Bottom of the lowest band, from local energies, in a body-centred tetragonal lattice with space group I4₁

A particle in the infinite continuum has H = −∇² + V, where

V = 4 C₁ + 1.5 C₂
C₁ = cos x cos z − cos y sin z
C₂ = cos(2x + y) cos z + cos(x − 2y) sin z

The coordinates are the phases bᵢ·r of the conventional cell's reciprocal basis, so ∇² = ∂x² + ∂y² + 0.75∂z², with energies in units of ħ²b₁²/2m. Reciprocal vectors G = (h, j, l) have integer entries with h + j + l even, and |G|² = h² + j² + 0.75l². Bound the least energy E₀, which is measured from V's mean.

Bounds are rounded outwards (lower ones down, upper ones up). Percentages come from the printed numbers.

Term by term V ≥ −(4×2 + 1.5×2) = −11, and subdividing the cell proves V ≥ v = −6.24. To improve on E₀ ≥ −6.24, write H = (∇ + ∇S)†·(∇ + ∇S) + ε, with S real and periodic. Here ε = V + ∇²S − |∇S|² is the local energy of exp(−S). The first term is nonnegative and annihilates exp(−S), so min ε ≤ E₀ ≤ max ε (Barta).

Build S from C₁ and C₂. Each symmetrized wave C below has −∇²C = tC, so its coefficient in ∇Cᵢ·∇Cⱼ is that in CᵢCⱼ times (tᵢ + tⱼ − t)/2.

wave | t | size at most
C₁ | 1.75 | 2
C₂ | 5.75 | 2
C₃ = sin x sin y | 2 | 1
C₄ = cos 2x + cos 2y | 4 | 2
C₅ = cos x cos y cos 2z | 5 | 1
C₆ = cos x cos y sin 2z | 5 | 1
C₇ = cos 2x cos 2z − cos 2y cos 2z | 7 | 2
C₈ = cos 2x sin 2z − cos 2y sin 2z | 7 | 2
C₉ = cos(3x + y) − cos(x − 3y) | 10 | 2
C₁₀ = sin 2x sin 2y sin 2z | 11 | 1
C₁₁ = cos(3x + y) cos 2z + cos(x − 3y) cos 2z | 13 | 2
C₁₂ = cos(3x − y) sin 2z + cos(x + 3y) sin 2z | 13 | 2
C₁₃ = cos(4x + 2y) + cos(2x − 4y) | 20 | 2
C₁₄ = cos(4x + 2y) cos 2z − cos(2x − 4y) cos 2z | 23 | 2

C₁² = 1/2 + (1/4) C₄ − C₆ + (1/4) C₇, so |∇C₁|² = 7/8 − (1/16) C₄ + (3/4) C₆ − (7/16) C₇
C₁C₂ = −(1/2) C₃ + (1/2) C₅ − (1/4) C₈ + (1/4) C₉ + (1/2) C₁₀ + (1/4) C₁₁, so ∇C₁·∇C₂ = −(11/8) C₃ + (5/8) C₅ − (1/16) C₈ − (5/16) C₉ − (7/8) C₁₀ − (11/16) C₁₁
C₂² = 1/2 + (1/2) C₁₂ + (1/4) C₁₃ + (1/4) C₁₄, so |∇C₂|² = 23/8 − (3/8) C₁₂ − (17/16) C₁₃ − (23/16) C₁₄

For S = s₁C₁ + s₂C₂, ε has mean −0.875 s₁² − 2.875 s₂², and its terms include C₁ times 4 − 1.75 s₁ and C₂ times 1.5 − 5.75 s₂.

The coefficients 16/7 and 6/23 would make ∇²S cancel V. Tuned for a term-by-term estimate, S = 0.17 C₁ + 0.26 C₂ gives
ε = −0.2196375 + 3.7025 C₁ + 0.005 C₂ + 0.12155 C₃ + 0.00180625 C₄ − 0.05525 C₅ − 0.021675 C₆ + 0.01264375 C₇ + 0.005525 C₈ + 0.027625 C₉ + 0.07735 C₁₀ + 0.060775 C₁₁ + 0.02535 C₁₂ + 0.071825 C₁₃ + 0.097175 C₁₄.
The waves add up to at most 8.297 in size, so E₀ ≥ −8.52, which is no better than v.

Tuned for the true minimum, S = 0.93 C₁ + 0.18 C₂ gives
ε = −0.8499375 + 2.3725 C₁ + 0.465 C₂ + 0.46035 C₃ + 0.05405625 C₄ − 0.20925 C₅ − 0.648675 C₆ + 0.37839375 C₇ + 0.020925 C₈ + 0.104625 C₉ + 0.29295 C₁₀ + 0.230175 C₁₁ + 0.01215 C₁₂ + 0.034425 C₁₃ + 0.046575 C₁₄.
Subdivision proves −3.54 ≤ ε ≤ 3.5 everywhere.

Since min ε is concave in S, it can be maximized numerically, and then proved by subdivision. The listed waves join S in order of their terms' sizes in the last ε above. The shortfall is measured from the upper end of −2.709 ≤ E₀ ≤ −2.708, which Ritz's method and a Schur complement give in 447 fully symmetric functions (the ground state is positive, so it has that symmetry).

waves in S | rounded coefficients of C₁, C₂ | E₀ ≥ | relative shortfall | time
C₁ and C₂ | 0.92, 0.18 | −3.532 | 30% | 0.2 s
+ C₆, C₇ | 1.2, 0.18 | −3.316 | 22% | 0.6 s
+ C₃, C₁₀, C₁₁ | 1.3, 0.20 | −3.119 | 15% | 3.9 s
+ C₄, C₅, C₈, C₉, C₁₂, C₁₃, C₁₄ | 1.3, 0.20 | −2.905 | 7.3% | 0.8 s
+ 14 more from the previous row's ε | 1.4, 0.21 | −2.829 | 4.5% | 1.1 s

Add one wave to C₁ and C₂ and optimize again, for six of the twelve others. C₃ with a rounded coefficient of 0.13 gives E₀ ≥ −3.485 (removing 5.7% of the shortfall), C₅ with −0.054 gives −3.418 (14%), C₇ with 0.041 gives −3.331 (24%), C₁₀ with −0.019 gives −3.509 (2.8%) and C₁₁ with 0.0054 gives −3.504 (3.4%). C₆ removes little or nothing.

Second-order perturbation theory gives −4²×(1/2)/1.75 − 1.5²×(1/2)/5.75 ≈ −4.767, which is provably too low, by about 76% of |E₀|.